Exactly solvable pieces for the SU(3) Heisenberg model on the pendant-spin simple cubic lattice, J = (3/4, 1)

SU(3) spins, each with three colours, sit on the infinite simple cubic lattice with one extra site hanging from every site. Its 3D cell has two sites (A, B), and A(1,0,0) is A shifted by (1,0,0) cells. Each cell's four bonds form two symmetry classes:
class 1, J₁ = 3/4: A–A(1,0,0), A–A(0,1,0), A–A(0,0,1) (making a connected net)
class 2, J₂ = 1: A–B (to the pendant sites, making dimers)
H = Σ J Pᵢⱼ counts each bond once, and Pᵢⱼ swaps two sites' colours. Bound the ground-state energy per site, e.

Decimal bounds are rounded outwards (lower ones down, upper ones up). Gaps and percentages come from the printed numbers.

Let pₖ be the mean of ⟨P⟩ over class k. The classes have 3/2 and 1/2 bonds per site, so e = (9/8)p₁ + (1/2)p₂. An operator inequality on a small piece, averaged over its symmetry copies, constrains p₁ and p₂ in any state. Minimizing e under such constraints gives a lower bound. A piece's sites are numbered as listed. The sum C of all swaps within a set equals Σ (column − row) over the boxes of its Young diagram, which has at most three rows, and subsets' diagrams combine by the Littlewood–Richardson rule. Diagrams are given by row lengths, in the order of the C terms.

Single bonds allow −1 ≤ p₁, p₂ ≤ 1, so e ≥ −13/8, with the optimum p = (−1, −1).

Stars.
(a) On the seven-arm star {A, B, A(1,0,0), A(−1,0,0), A(0,1,0), A(0,−1,0), A(0,0,1), A(0,0,−1)}, P₁₂+P₁₃+P₁₄+P₁₅+P₁₆+P₁₇+P₁₈ = C(1…8) − C(2…8) has minimum −2, at [4,3,1] [4,3] (C = 4, 6), [5,2,1] [5,2] (C = 7, 9) and [6,1,1] [6,1] (C = 12, 14), and next −1. Its bonds 1–3, 1–4, 1–5, 1–6, 1–7, 1–8 (class 1) and 1–2 (class 2) give 6p₁ + p₂ ≥ −2, which the last optimum's −7 violates.
By p₂ ≥ −1 and (a), e = (5/16)p₂ + (3/16)(6p₁ + p₂) ≥ −5/16 − 3/8 = −11/16, now at p = (−1/6, −1).

Complete multipartite pieces.
(b) On the square {A, A(1,1,0), A(1,0,0), A(0,1,0)} (opposite corners first), P₁₃+P₁₄+P₂₃+P₂₄ = C(1…4) − C(3,4) − C(1,2) has minimum −2, at [2,1,1] [2] [1,1] (C = −2, 1, −1) and [2,2] [2] [2] (C = 0, 1, 1), up to swapping like groups of sites, and next 0, for example at [2,1,1] [1,1] [1,1] (C = −2, −1, −1). Its four bonds of class 1 give 4p₁ ≥ −2, which the last optimum's −2/3 satisfies.
They gain nothing, as p = (−1/6, −1) still satisfies the one inequality kept for these pieces.

Trial states give upper bounds.
A group of n sites, antisymmetrized in n colours, has P = −1 inside. Between groups of n and m sites with s colours in common, ⟨P⟩ = s/(nm).
Colour {A, B} with 1,2 and {A(0,0,1), B(0,0,1)} with 1,3, and repeat by (1,1,0), (1,0,1) and (0,1,1). Then p₁ = 1/4 and p₂ = −1, so e ≤ −7/32 = −0.21875.
Colour {A, B, A(−1,0,0)} with 1,2,3, {B(0,0,1)} with 1 and {A(0,0,2), B(0,0,2)} with 1,2, and repeat by (1,1,−1), (1,0,1) and (0,1,1). Then p₁ = (−1 + 8 × 1/3)/9 = 5/27 and p₂ = (2 × (−1) + 1/3)/3 = −5/9, so e ≤ −5/72 < −0.0694.
Random colours have e = 13/24, and the first state gains 73/96 on that.

Each row keeps the pieces above it, except in the last column. Gaps run from the exact fractions above to the −7/32 of the first state, relative to that gain.
pieces added | inequalities kept for these pieces (the strongest for each left side) | e ≥ | gap | e ≥ from these and single bonds
single bonds | 4 | −1.6250 | 185% | −1.6250
stars | 5 | −0.6875 | 62% | −0.6875
complete multipartite pieces | 1 | −0.6875 | 62% | −1.0625
The last column also rests on:
  for complete multipartite pieces, e = (1/2)p₂ + (9/32)(4p₁) ≥ −1/2 − 9/16 = −17/16
Of the inequalities kept in all rows together, four aren't printed above, as no bound in the table needs them.

So −0.6875 ≤ e ≤ −0.2187. The first state leaves slack 0 in p₂ ≥ −1 and 5/2 in (a). Multiplied by 5/16 and 3/16, that is 0% and 100% of the gap of 15/32. With e ≤ −7/32, the inequalities above force −0.417 ≤ p₁ ≤ 0.250; p₂ ≤ 0.500.

With unweighted pieces alone, the bound depends on the number of colours as follows:
colours | inequalities that decide | e ≥
2 | 2p₁ + p₂ ≥ −1 (three-arm star); 3p₁ + p₂ ≥ −1 (four-arm star) | −1/2
3 | p₂ ≥ −1 (bond); 6p₁ + p₂ ≥ −2 (seven-arm star) | −11/16
4 | p₂ ≥ −1 (bond); 6p₁ + p₂ ≥ −3 (seven-arm star) | −7/8
5 | p₂ ≥ −1 (bond); 6p₁ + p₂ ≥ −4 (seven-arm star) | −17/16
6 | p₂ ≥ −1 (bond); 6p₁ + p₂ ≥ −5 (seven-arm star) | −5/4
8 | p₁ ≥ −1 (bond); p₂ ≥ −1 (bond) | −13/8